Laser alignment of diboron tetrachloride at 2 GW/cm²

Treat diboron tetrachloride (SMILES ClB(Cl)B(Cl)Cl), with the dihedral Cl–B–B–Cl near 0°, as a rigid rotor with polarizabilities 13.27, 15.25 and 8.54 Å³ along its principal axes of inertia a, b and c (B3LYP/def2-SVPD), in a linearly polarized, nonresonant laser. With no angular momentum about the polarization, a state is a function of the polarization's direction n = (x, y, z) in that frame. In GHz, with L = −i n×∇ on the unit sphere, rounded rotational constants, a coupling of 0.3163 per Å³·GW/cm² and an isotropic shift dropped,

H = 1.59 L_x² + 1.12 L_y² + 0.658 L_z² − 2.99x² − 4.24y².

Ignoring nuclear spin, bound the ground level E, the distance δ to the lowest level that is odd under n → −n, and the alignment ⟨y²⟩. All claims are about this model, not about experiment.

Bounds, including derived ones, are rounded outwards (lower ones down, upper ones up). Percentages come from the printed numbers.

Write X = x², Y = y² and Z = z², so that X + Y + Z = 1. Since ‖(iL_x − w·yz)ψ‖² ≥ 0, L_x² ≥ w(Z − Y) − w²YZ for any real w, and cyclically for the other axes. The choices w = (−0.888, 0.64, 0.547) give

1.59 L_x² ≥ −1.41192(Z − Y) − 1.25378496YZ,
1.12 L_y² ≥ 0.7168(X − Z) − 0.458752ZX,
0.658 L_z² ≥ 0.359926(Y − X) − 0.196879522XY,

so H ≥ U ≈ −2.63313X − 2.46815Y − 2.12872Z − 1.25378YZ − 0.45875ZX − 0.19688XY. A quadratic on a triangle is lowest at a corner, or at a stationary point of an edge or of the inside. The corners give −2.63313, −2.46815 and −2.12872, and the stationary points −2.63486 at (0, 0.635, 0.365), −2.63442 at (0.919, 0.081, 0) and −2.63487 at (0.118, 0.564, 0.318). Hence E ≥ −2.6349, where the potential alone gives −4.24.

The table shows what each square is worth, with the other w's optimized again. If the w's add to zero, U is the local energy of the exponential of a quadratic form, as in Barta's method. Slack is the distance to the best upper bound below, −2.55323969, relative to the zero-point energy 1.69.

choice | bound | slack
all three free | −2.6349 | 4.8%
sum zero: (−0.925, 0.527, 0.398) | −2.662 | 6.4%
without 1.59 L_x² | −3.179 | 37%
without 1.12 L_y² | −2.806 | 15%
without 0.658 L_z² | −2.742 | 11%

From above, a constant has energy −7.23/3, so E ≤ −2.4100, too high by 8.5% of the zero-point energy. To converge, keep the spherical harmonics of one parity up to degree J (Ritz's upper bound), and among the rest replace the potential by −4.24. That lowers H and leaves only degree J + 2 coupled, while higher degrees lie above 0.658(J + 4)(J + 5) − 4.24.

J (even, odd) | E | odd level | δ | time
0, 1 | [−2.60, −2.41] | [−0.952, −0.893] | [1.45, 1.71] | 9 ms
2, 3 | [−2.55329, −2.55273] | [−0.944726, −0.944652] | [1.60800, 1.60864] | 10 ms
4, 5 | [−2.55323997, −2.55323969] | [−0.944722451, −0.944722430] | [1.60851, 1.60852] | 10 ms

This passes the three squares at J = 0. Without the laser δ would be 1.778, so it is now 0.90 of that. E is concave in the coefficient 4.24 of −y², with slope −⟨y²⟩. It is at least −2.537442 at 4.2 and −2.569095 at 4.28, and at most −2.553239 midway. So (−2.537442 + 2.553239)/0.04 ≤ ⟨y²⟩ ≤ (−2.553239 + 2.569095)/0.04, and the b axis of diboron tetrachloride has 0.3949 ≤ ⟨y²⟩ ≤ 0.3964. The last Ritz state has means (0.338, 0.396, 0.266) for (X, Y, Z), uncertified.

Gaps and ratios use the printed bounds unless stated. Intermediate decimals and uncertified values are each rounded from full precision.